Ground-state bootstrap of an anharmonic well in a magnetic field

A spinless particle of unit mass and charge moves in ℝ², with ħ = 1, in a uniform field B = 3 across the plane. H = ½(p − A)² + V, with A = ½B(−y, x) and
  V = 0.5(x² − 1)² + y² + x²y².
Bound the ground energy E₀ on both sides.

Bounds, including those on trial energies, are rounded outwards (lower ones down, upper ones up). Widths, growth factors and percentages come from the printed numbers, and keep two significant digits.

Expanded,
  H = 0.5p_x² + 0.5p_y² − 1.5xp_y + 1.5yp_x + 0.5x⁴ + x²y² + 0.125x² + 2.125y² + 0.5.
Means are averaged over the symmetries (x, y) → (−x, −y); y → −y with complex conjugation. The equations of motion are
  i[H, x] = p_x + 1.5y
  i[H, y] = p_y − 1.5x
  i[H, p_x] = 1.5p_y − 2x³ − 2xy² − 0.25x
  i[H, p_y] = −1.5p_x − 2x²y − 4.25y
and stationarity gives
  O = xy: ⟨xp_y⟩ + ⟨yp_x⟩ − 1.5⟨x²⟩ + 1.5⟨y²⟩ = 0
  O = xp_x: ⟨p_x²⟩ + 1.5⟨xp_y⟩ + 1.5⟨yp_x⟩ − 2⟨x⁴⟩ − 2⟨x²y²⟩ − 0.25⟨x²⟩ = 0
  O = yp_y: ⟨p_y²⟩ − 1.5⟨xp_y⟩ − 1.5⟨yp_x⟩ − 2⟨x²y²⟩ − 4.25⟨y²⟩ = 0
No operator lowers the ground energy, so ⟨O†[H, O]⟩ ≥ 0:
  O = x − iy: −⟨xp_y⟩ + ⟨yp_x⟩ + 1.5⟨x²⟩ + 1.5⟨y²⟩ + 1 ≥ 0
  O = p_x + ip_y: −1.5⟨p_x²⟩ − 1.5⟨p_y²⟩ + 2⟨x³p_y⟩ − 2⟨x²yp_x⟩ + 2⟨xy²p_y⟩ + 0.25⟨xp_y⟩ − 4.25⟨yp_x⟩ + 4⟨x²⟩ + ⟨y²⟩ + 2.25 ≥ 0
  O = p_x − ip_y: 1.5⟨p_x²⟩ + 1.5⟨p_y²⟩ − 2⟨x³p_y⟩ + 2⟨x²yp_x⟩ − 2⟨xy²p_y⟩ − 0.25⟨xp_y⟩ + 4.25⟨yp_x⟩ + 4⟨x²⟩ + ⟨y²⟩ + 2.25 ≥ 0
  O = p_x − ix: −⟨p_x²⟩ + 1.5⟨xp_y⟩ − 1.5⟨yp_x⟩ − 2⟨x⁴⟩ − 2⟨x²y²⟩ + 2.75⟨x²⟩ + ⟨y²⟩ + 0.625 ≥ 0
  O = p_y − iy: −⟨p_y²⟩ + 1.5⟨xp_y⟩ − 1.5⟨yp_x⟩ − 2⟨x²y²⟩ + ⟨x²⟩ − 4.25⟨y²⟩ + 2.625 ≥ 0
Products of x and p are Weyl-ordered.

The lowest Landau level and V ≥ 0 give E₀ ≥ 1.5. With mixed moments, H equals 1.65 + x²y² + Σ v†Gv, where the positive pivots of G's Gaussian elimination show that it is a sum of squares:
  v = (x², 1), G = [0.5, −0.5175; −0.5175, 0.559], pivots ≈ 0.50, 0.023
    v†Gv = 0.5x⁴ − 1.035x² + 0.559
  v = (p_y, ip_x, iy, x), G = [0.5, −0.437, −0.996, −0.75; −0.437, 0.5, 0.75, 0.713; −0.996, 0.75, 2.125, 1.43; −0.75, 0.713, 1.43, 1.16], pivots ≈ 0.50, 0.12, 0.018, 0.0054
    v†Gv = 0.5p_x² + 0.5p_y² − 1.5xp_y + 1.5yp_x + 1.16x² + 2.125y² − 1.709
So E₀ ≥ 1.65.

By themselves, squares O†O with O above weight 2 add nothing, since their leading terms can't cancel. They count in the rows that impose both ⟨O†O⟩ ≥ 0 and ⟨O†[H, O]⟩ ≥ 0. The weights are 1 for x and y and 2 for each momentum. The table has the least and greatest ⟨H⟩ that the constraints allow, for all O up to a weight, from exactly checked semidefinite duals. The width between them is relative to E₀ − min V ≈ 2.13.

constraints | free moments | lower | upper | width | seconds
squares only | 9 | 1.68 | none | — | 0.06
both, weight 2 | 7 | 1.68 | 2.39 | 0.33 | 0.1
both, weight 3 | 15 | 2.1270 | 2.187 | 0.028 | 0.1
both, weight 4 | 24 | 2.132678 | 2.13290 | 1.0×10⁻⁴ | 0.3
both, weight 5 | 39 | 2.13269724 | 2.13269754 | 1.4×10⁻⁷ | 1

A trial state with 46 oscillator states a mode gives E₀ ≤ 2.13269729. With constraints left out at weight 4, each bound's distance from the opposite end of the best interval, [2.13269724, 2.13269729], grows by the factor in brackets:

restriction | lower | upper
momenta appear in no product | 2.100 (×1700) | 2.27 (×680)
no product of two momenta | 2.13239 (×16) | 2.147 (×71)
no O above weight 2 mixes variables | 2.1255 (×370) | 2.163 (×150)
⟨O†[H, O]⟩ ≥ 0 only to weight 3, stationarity kept | 2.1270 (×300) | 2.187 (×270)
⟨O†O⟩ only to weight 3 | 2.13237 (×17) | 2.152 (×95)

With ⟨H⟩ at most the trial state's energy, the constraints bound other means, beside uncertified values.

mean of | certified at weight 4 | an optimum with squares only
L = xp_y − yp_x | [0.16119, 0.16198] | 0.92
x² + y² | [0.62641, 0.62687] | 1.20
x² − y² | [0.25598, 0.25654] | 0.86
(x² + y²)² | [0.75468, 0.75544] | not fixed

The trial states (x + iy)ᵐ exp(−(x² + y²)/4v) have energies
  m = 0: 0.25/v + 0.5 + 2.25v + 2.5v² ≤ 2.216 at v = 0.26
  m = 1: 0.5/v − 1 + 4.5v + 7.5v² ≤ 2.594 at v = 0.25
At B = 0, weight 4 and a trial state put the ground energy in [1.440674, 1.440745], so the diamagnetic shift is in [0.6919522, 0.6920233]. Keeping the zero-field state adds B²⟨x² + y²⟩/8 ≈ 0.908, which is 31% above the shift's upper bound. In other fields, at weight 4:

B | E₀ | ⟨xp_y − yp_x⟩
1.5 | [1.63882, 1.63965] | [0.0544, 0.0560]
4.5 | [2.7644, 2.7670] | [0.377, 0.398]
6 | [3.447, 3.462] | [0.75, 0.99]